Two strictly correlated electrons in a super-Gaussian cloud with a Gaussian core

In continuous three-dimensional space, two electrons have a density ρ that is the sum of a part ∝ exp(−r²), holding 1.5, and a part ∝ exp(−r³/27), holding 0.5. Pairs at distance d repel with w = exp(−d/5)/d. V is the least mean repulsion of any plan, a joint distribution of the two positions with density ρ.

Bounds on the repulsion are rounded outwards (lower ones down, upper ones up). Gaps come from the printed numbers.

The distance is at most r₁ + r₂, with equality on opposite sides of the centre. Its mean is therefore at most ∫rρ ≈ 1.5·1.128 + 0.5·2.679 ≈ 3.032, and as w is falling and convex, V ≥ w(∫rρ) ≥ 0.179. Convexity also makes it best to match small radii with large ones, since swapping partners brings two distances closer together whenever one pair has both larger radii. With N(r) the mean number within r, the optimal plan has N(r₁) = t and N(r₂) = 2 − t, for t uniform in (0, 1). The two radii meet at r = 1.27.

To bound its energy, cut t into K equal slices. Since w is convex, a pair's mean repulsion in a slice is at least w at its mean distance (Jensen), and at most the chord of w there, drawn across all distances that the positions' ranges allow (w at the least, if they are unbounded). For K = 5, with the chords from unrounded radii:
t | inner radius | outer radius | mean distance | repulsion ≥ | ≤
0 to 0.2 | 0 to 0.599 | 2.92 to ∞ | 0.4382 + 3.638 | 0.1085 | 0.1911
0.2 to 0.4 | 0.599 to 0.793 | 2.11 to 2.92 | 0.7004 + 2.474 | 0.1669 | 0.1747
0.4 to 0.6 | 0.793 to 0.954 | 1.70 to 2.11 | 0.8746 + 1.882 | 0.2090 | 0.2128
0.6 to 0.8 | 0.954 to 1.11 | 1.46 to 1.70 | 1.031 + 1.572 | 0.2282 | 0.2305
0.8 to 1 | 1.11 to 1.27 | 1.27 to 1.46 | 1.188 + 1.361 | 0.2356 | 0.2375

Averaging over the slices, with the last upper bound standing for V in gap/V:
K | V ≥ | V ≤ | gap/V | time
1 | 0.179 | 0.611 | 227% | <0.01 s
2 | 0.186 | 0.306 | 63% | <0.01 s
5 | 0.18964 | 0.20932 | 10% | 0.01 s
20 | 0.19034 | 0.19221 | 0.98% | 0.03 s
100 | 0.190412 | 0.190582 | 0.089% | 0.1 s
500 | 0.1904180 | 0.1904369 | 0.0099% | 0.7 s

The dual certificate is the Kantorovich potential u, with u′(r) = w′(r + f), where f is the partner's radius, and u(∞) = 0. Then u(r₁) + u(r₂) − w(d) is greatest on the plan, where it equals 0.440, so V = ∫ρu − 0.440. Uncertified values:
r | N(r) | f | w(r + f) | u(r) | u(f)
0.21 | 0.010 | 4.71 | 0.076 | 0.436 | 0.081
0.36 | 0.050 | 3.97 | 0.097 | 0.430 | 0.107
0.54 | 0.153 | 3.18 | 0.128 | 0.421 | 0.147
0.7 | 0.297 | 2.466 | 0.168 | 0.410 | 0.198
0.83 | 0.444 | 1.99 | 0.202 | 0.397 | 0.245
0.95 | 0.595 | 1.71 | 0.221 | 0.382 | 0.279
1.1 | 0.789 | 1.47 | 0.233 | 0.362 | 0.311
1.2 | 0.915 | 1.345 | 0.236 | 0.348 | 0.328
1.3 | 1.034 | 1.24 | 0.237 | 0.334 | 0.343
1.6 | 1.326 | 1.01 | 0.227 | 0.293 | 0.374
2.1 | 1.598 | 0.795 | 0.194 | 0.233 | 0.400
3.2 | 1.851 | 0.535 | 0.127 | 0.146 | 0.421